Low levels of a harmonic trap with a Gaussian dimple, bounded by tangent power laws

In the continuum in three dimensions, H = −½∇² + V(r) (ħ = 1, unit mass), with V(r) = r²/2 − 5e^(−2r²). A level (n,ℓ) has n radial nodes and angular momentum ℓ. Bound (0,0), (0,1), (1,0), (0,2), (2,0), (1,2), (0,4), (2,1) and (3,0), with errors relative to each level's kinetic energy.

Bounds are rounded outwards (lower ones down, upper ones up). Errors and gaps come from the printed numbers.

Here V′ = r + 20r e^(−2r²) is positive, and V″ = 1 + (20 − 80r²)e^(−2r²). If V is a convex function of h(r), each tangent c + a h lies below V and bounds every level from below, by min–max. Concavity gives upper bounds. Any contact radius t is valid. The tables round the best t, and give the tangent's a and c, the level in the potential a h, and the bound that results. Errors are measured from the middle of the node count's intervals, in the last table.

For h = r², rV″ − V′ = −80r³e^(−2r²) is negative, so V is concave in h. Then a = 0.5 + 10e^(−2t²) and c = (−5 − 10t²)e^(−2t²). The oscillator gives E ≤ c + M√(0.5a), with M = 4n + 2ℓ + 3. This is best where t³V′ = t⁴ + 20t⁴e^(−2t²) equals 0.25M².
level | M | t | a | c | level of a h | upper | error
(0,0) | 3 | 0.73 | 3.945 | −3.558 | 4.213 | 0.66 | 38%
(0,1) | 5 | 1.51 | 0.6046 | −0.291 | 2.749 | 2.46 | 24%
(1,0) | 7 | 1.86 | 0.5099 | −0.039 | 3.534 | 3.50 | 37%
(0,2) | 7 | 1.86 | 0.5099 | −0.039 | 3.534 | 3.50 | 6.8%
(2,0) | 11 | 2.3 | 0.50025 | −0.001 | 5.501 | 5.50 | 19%
(1,2) | 11 | 2.3 | 0.50025 | −0.001 | 5.501 | 5.50 | 7.1%
(0,4) | 11 | 2.3 | 0.50025 | −0.0015 | 5.5014 | 5.500 | 0.45%
(2,1) | 13 | 2.5 | 0.5000 | −0.0003 | 6.500 | 6.50 | 12%
(3,0) | 15 | 2.7 | 0.5000 | −0.00004 | 7.500 | 7.50 | 12%

For h = −1/r^(3/2), rV″ + 5V′/2 = 3.5r + (70r − 80r³)e^(−2r²) is positive, so V is convex in h. Then a = 2t^(7/2) (1 + 20e^(−2t²))/3 and c = 7t²/6 + (40t²/3 − 5)e^(−2t²). By scaling, E ≥ c + 0.5ε(2a)⁴, where ε is a node-count bound for −∇² − 1/r^(3/2).
level | ε | t | a | c | level of a h | lower | error
(0,0) | −0.29863 | 0.48 | 0.6955 | −0.947 | −0.559 | −1.51 | 94%
(0,1) | −0.0026538 | 0.93 | 2.351 | 2.167 | −0.649 | 1.51 | 31%
(1,0) | −0.011156 | 0.71 | 1.668 | 1.216 | −0.691 | 0.52 | 123%
(0,2) | −0.00019705 | 1.65 | 4.179 | 3.311 | −0.481 | 2.83 | 28%
(2,0) | −0.0014003 | 1.15 | 2.631 | 2.440 | −0.537 | 1.90 | 106%
(1,2) | −0.000055882 | 1.87 | 6.071 | 4.118 | −0.607 | 3.51 | 60%
(0,4) | −0.0000080925 | 2.2 | 10.542 | 5.650 | −0.800 | 4.85 | 23%
(2,1) | −0.00011355 | 1.75 | 4.933 | 3.651 | −0.538 | 3.11 | 87%
(3,0) | −0.00030303 | 1.58 | 3.754 | 3.104 | −0.481 | 2.62 | 114%

A validated node count gives the true levels. They are shown with the gap between the best bounds above, the uncertified kinetic energy and mean radius, and the local power 1 + rV″/V′ there:
level | E between | envelope gap | ⟨T⟩ | ⟨r⟩ | power
(0,0) | 0.035 and 0.036 | 132% | 1.65 | 0.762 | −0.003
(0,1) | 2.046 and 2.047 | 54% | 1.75 | 1.28 | −0.82
(1,0) | 2.812 and 2.813 | 159% | 1.87 | 1.63 | 1.05
(0,2) | 3.369 and 3.370 | 35% | 1.93 | 1.72 | 1.40
(2,0) | 4.946 and 4.947 | 125% | 2.87 | 2.08 | 1.94
(1,2) | 5.289 and 5.290 | 67% | 2.96 | 2.11 | 1.95
(0,4) | 5.4875 and 5.4876 | 23% | 2.77 | 2.28 | 1.99
(2,1) | 6.085 and 6.086 | 99% | 3.42 | 2.27 | 1.99
(3,0) | 7.018 and 7.019 | 126% | 3.86 | 2.44 | 2.00

Of the eight steps between these levels in order of energy, the envelopes prove (0,0) < (0,1). Concavity in r² itself (Baumgartner–Grosse–Martin) puts (1,0) below (0,2), (2,0) below (1,2) and (1,2) below (0,4), in fact by 0.56, 0.34 and 0.20.